Four estimates tested against bounds for the quantum Blume–Capel model on a tetrahedron

The bonds ⟨ij⟩ are 1–2, 1–3, 1–4, 2–3, 2–4, 3–4. For spins 1, H = Σ J SᵢᶻSⱼᶻ + Σ D (Sᵢᶻ)² − Σ h Sᵢˣ. On which side of the lowest eigenvalue E₀ do the usual estimates from three moments of a state φ fall?
  (a) J = 2; D = 3; h = 4; φ is built from a configuration of lowest energy
  (b) J = −1; D = 1; h = 2; φ is spread over all configurations

Bounds are rounded outwards (lower ones down, upper ones up), while estimates and Ritz values are rounded to the nearest. Percentages come from the rounded numbers as printed.

(a) To avoid roots, write each coefficient as ψ times √2 for every site with Sᶻ = 0. No off-diagonal element is positive, so by Perron–Frobenius some ground state is nonnegative and has every symmetry. Up to the site permutations (1 2 3 4) and (1 2), and flipping all spins, the amplitudes (with their weights) are ψ₁ on ↑↑↑↑ (2), ψ₂ on ↑↑↑0 (16), ψ₃ on ↑↑↑↓ (8), ψ₄ on ↑↑00 (48), ψ₅ on ↑↑0↓ (48), ψ₆ on ↑↑↓↓ (6), ψ₇ on ↑000 (64), ψ₈ on ↑00↓ (48), ψ₉ on 0000 (16). The weight w counts the configurations that share an amplitude, times 2 for each site with Sᶻ = 0. H is symmetric for the squared norm Σ wψ², and ⟨H⟩ = Σ wψ(Hψ)/Σ wψ². On the amplitudes, H acts as
  (Hψ)₁ = 24ψ₁ − 16ψ₂
  (Hψ)₂ = −2ψ₁ + 15ψ₂ − 2ψ₃ − 12ψ₄
  (Hψ)₃ = −4ψ₂ + 12ψ₃ − 12ψ₅
  (Hψ)₄ = −4ψ₂ + 8ψ₄ − 4ψ₅ − 8ψ₇
  (Hψ)₅ = −2ψ₃ − 4ψ₄ + 7ψ₅ − 2ψ₆ − 8ψ₈
  (Hψ)₆ = −16ψ₅ + 8ψ₆
  (Hψ)₇ = −6ψ₄ + 3ψ₇ − 6ψ₈ − 4ψ₉
  (Hψ)₈ = −8ψ₅ − 8ψ₇ + 4ψ₈
  (Hψ)₉ = −16ψ₇

φ = (0, 0, 0, 0, 0, 0, 0, 0, 1) has Hφ = (0, 0, 0, 0, 0, 0, −4, 0, 0) and H²φ = (0, 0, 0, 32, 0, 0, −12, 32, 64). Its means of H, H² and H³ are 0/16, 1024/16, 3072/16, so its energy is η = 0, with variance σ² = 64 and third central moment κ = 192. In the span of φ and Hφ, the Ritz values are η + y ± √(y² + σ²) with y = κ/(2σ²), here 3/2 ± √(9/4 + 64) ≈ −6.639, 9.639, and φ's squared overlap with the lower state is p = [1 + y/√(y² + σ²)]/2 ≈ 0.592.

For any positive ψ, the lowest level is a weighted average of the entry-by-entry ratios Hψ/ψ, as the overlap of ψ with that nonnegative ground state shows. So the least ratio is a lower bound (Barta), while ⟨H⟩ is an upper bound. ψ = (6, 12, 14, 23, 23, 19, 38, 32, 54) gives Hψ = (−48, −136, −156, −260, −253, −216, −432, −360, −608), with ratios of about −8, −11.33, −11.14, −11.30, −11, −11.37, −11.37, −11.25, −11.26. The least gives E₀ ≥ −216/19 ≥ −11.3685, and ⟨H⟩ = (−576 − 26112 − 17472 − 287040 − 279312 − 24624 − 1050624 − 552960 − 525312)/(72 + 2304 + 1568 + 25392 + 25392 + 2166 + 92416 + 49152 + 46656) ≤ −11.2763.

Hence −11.3685 ≤ E₀ ≤ −11.2763, a gap of 0.82% of the trial energy's depth below the best unsymmetrized configuration (at 0). Numerically (uncertified) E₀ ≈ −11.2773, so the lower bound has 99% of the slack.

Set against that enclosure, the estimates from φ (with the Ritz values and p unrounded) are
  Weinstein, η − σ: −8.000, above E₀
  Temple, η − σ²/(β − η) with the upper Ritz value for β: −6.639, above E₀
  Davidson, which multiplies the lower Ritz value's gain on η by 2 − p: −9.347, above E₀
  connected moments, η − σ⁴/κ: −21.333, below E₀
Temple's formula has returned the lower Ritz value, an upper bound: it needs a β that is at most the second level. Weinstein's interval η ± σ always holds some level, but here not the lowest.

(b) Now
  (Hψ)₁ = −2ψ₁ − 8ψ₂
  (Hψ)₂ = −ψ₁ − ψ₃ − 6ψ₄
  (Hψ)₃ = −2ψ₂ + 4ψ₃ − 6ψ₅
  (Hψ)₄ = −2ψ₂ + ψ₄ − 2ψ₅ − 4ψ₇
  (Hψ)₅ = −ψ₃ − 2ψ₄ + 4ψ₅ − ψ₆ − 4ψ₈
  (Hψ)₆ = −8ψ₅ + 6ψ₆
  (Hψ)₇ = −3ψ₄ + ψ₇ − 3ψ₈ − 2ψ₉
  (Hψ)₈ = −4ψ₅ − 4ψ₇ + 3ψ₈
  (Hψ)₉ = −8ψ₇

φ = (1, 1, 1, 1, 1, 1, 1, 1, 1) has Hφ = (−10, −8, −4, −7, −4, −2, −7, −5, −8) and H²φ = (84, 56, 24, 45, 24, 20, 45, 29, 56). Its means of H, H² and H³ are −1536/256, 9856/256, −63872/256, so η = −6, with σ² = 5/2 and κ = 23/2. The Ritz values are −37/10 ± √(529/100 + 5/2) ≈ −6.491, −0.909, and p ≈ 0.912.

ψ = (46, 26, 11, 19, 10, 7, 18, 12, 22) gives Hψ = (−300, −171, −68, −125, −64, −38, −119, −76, −144), with ratios of about −6.52, −6.58, −6.18, −6.58, −6.4, −5.43, −6.61, −6.33, −6.55. The least gives E₀ ≥ −119/18 ≥ −6.6112, and ⟨H⟩ = (−27600 − 71136 − 5984 − 114000 − 30720 − 1596 − 137088 − 43776 − 50688)/(4232 + 10816 + 968 + 17328 + 4800 + 294 + 20736 + 6912 + 7744) ≤ −6.5364.

Hence −6.6112 ≤ E₀ ≤ −6.5364, a gap of 1.6% of the trial energy's depth below the best unsymmetrized configuration (at −2). Numerically E₀ ≈ −6.5384, so the lower bound has 97% of the slack.

Set against that enclosure, the estimates from φ (with the Ritz values and p unrounded) are
  Weinstein: −7.581, below E₀
  Temple: −6.491, above E₀
  Davidson: −6.534, above E₀
  connected moments: −6.543, undecided